Spectral gap of a quantum graph with ten vertices and 17 wires

The wires are AB, AC, AJ, BD, BE, CF, CI, DG, EF, EH, FI, GJ, HJ of length 1; CD, CJ, FG, HI of length 3. The Hamiltonian is −d²/dx², with ψ continuous and outgoing slopes that add up to zero at each vertex, so λ₁ = 0. Bound the gap λ₂. Does an extra wire raise it or lower it?

Bounds are rounded outwards (lower ones down, upper ones up). Percentages and ratios come from the printed bounds.

No single cut disconnects the graph, so rearrangement compares it with a ring of the same length 25: λ₂ ≥ 4π²/625 ≥ 0.0631.

From above, take ψ linear on each wire, with A = 2, B = 5, C = −3, D = 10, E = −2, F = −5, G = 8, H = −4, I = −9, J = 2.

wire | ℓ | ∫ψ′² | ∫ψ | ∫ψ²
AB | 1 | 9 | 7/2 | 13
AC | 1 | 25 | −1/2 | 7/3
AJ | 1 | 0 | 2 | 4
BD | 1 | 25 | 15/2 | 175/3
BE | 1 | 49 | 3/2 | 19/3
CD | 3 | 169/3 | 21/2 | 79
CF | 1 | 4 | −4 | 49/3
CI | 1 | 36 | −6 | 39
CJ | 3 | 25/3 | −3/2 | 7
DG | 1 | 4 | 9 | 244/3
EF | 1 | 9 | −7/2 | 13
EH | 1 | 4 | −3 | 28/3
FG | 3 | 169/3 | 9/2 | 49
FI | 1 | 16 | −7 | 151/3
GJ | 1 | 36 | 5 | 28
HI | 3 | 25/3 | −39/2 | 133
HJ | 1 | 36 | −1 | 4
all | 25 | 1147/3 | −5/2 | 1780/3

With its mean removed, λ₂ ≤ (1147/3)/(1780/3 − (−5/2)²/25) = 4588/7117 ≤ 0.6447.

On all such functions, ∫ψ′² − 0.63∫ψ² has the diagonal (2.37, 2.37, 1.777, 1.283, 2.37, 2.073, 1.283, 1.283, 1.283, 2.073) and the off-diagonals −1.105 for ℓ = 1 and −0.6483 for ℓ = 3. Of its pivots 2.37, 1.85, 1.12, −0.191, 6.07, 4.02, 1.95, 0.765, 0.275, 0.781, one is negative, so these functions' gap exceeds 0.63. The rest of a general ψ vanishes at the vertices, adds its energy without a cross term, and costs at least π²/9. By Cauchy–Schwarz, 1/λ₂ ≤ 1/0.63 + 9/π², so λ₂ ≥ 0.4001. Dividing the wires into equal elements, the same two arguments give:

length | nodes | lower | upper | width/upper | time
1 | 18 | 0.495 | 0.522 | 5.2% | 3 ms
1/2 | 43 | 0.4992 | 0.5057 | 1.3% | 4 ms
1/4 | 93 | 0.5000 | 0.5017 | 0.34% | 10 ms
1/8 | 193 | 0.50029 | 0.50070 | 0.082% | 30 ms

On a wire of length ℓ, a solution of energy k² is fixed by its end values, which allows an exact count. The number of levels below k² is Σ⌊kℓ/π⌋ plus the number of negative Gaussian pivots of the vertex matrix with diagonal Σ cot kℓ and off-diagonals −1/sin kℓ.

Here every kℓ is below π, so only the pivots count.

k | pivots, A to J | count
0.70736 | 3.51, 2.83, 1.44, −0.755, 4.57, 4.71, 2.83, 0.996, 0.044, 0.014 | 1
0.70737 | 3.51, 2.83, 1.44, −0.755, 4.57, 4.71, 2.83, 0.996, 0.043, −0.0074 | 2

The count alone gives 0.500358 ≤ λ₂ ≤ 0.500373, and its lower bound is 7.9 times the first one.

An extra wire adds both a connection and some length. The same count is repeated for four of the 45 pairs of vertices, starting where the trial ψ differs most.

added | ℓ | trial ψ at its vertices | new λ₂ ≥ | new λ₂ ≤ | change of midpoint
DI | 1 | 10, −9 | 0.60966 | 0.60967 | +22%
DI | 3 | 10, −9 | 0.53794 | 0.53795 | +7.5%
DI | 8 | 10, −9 | 0.16307 | 0.16308 | −67%
BF | 1 | 5, −5 | 0.51737 | 0.51738 | +3.4%
BF | 3 | 5, −5 | 0.50633 | 0.50634 | +1.2%
BF | 8 | 5, −5 | 0.16532 | 0.16533 | −67%
CI | 1 | −3, −9 | 0.51713 | 0.51714 | +3.4%
CI | 3 | −3, −9 | 0.44161 | 0.44162 | −12%
CI | 8 | −3, −9 | 0.15553 | 0.15554 | −69%
BJ | 1 | 5, 2 | 0.50028 | 0.50029 | −0.02%
BJ | 3 | 5, 2 | 0.47545 | 0.47546 | −5.0%
BJ | 8 | 5, 2 | 0.16177 | 0.16178 | −68%

Among these, the largest rise is 22%, for DI of length 1, and the largest fall is 69%, for CI of length 8.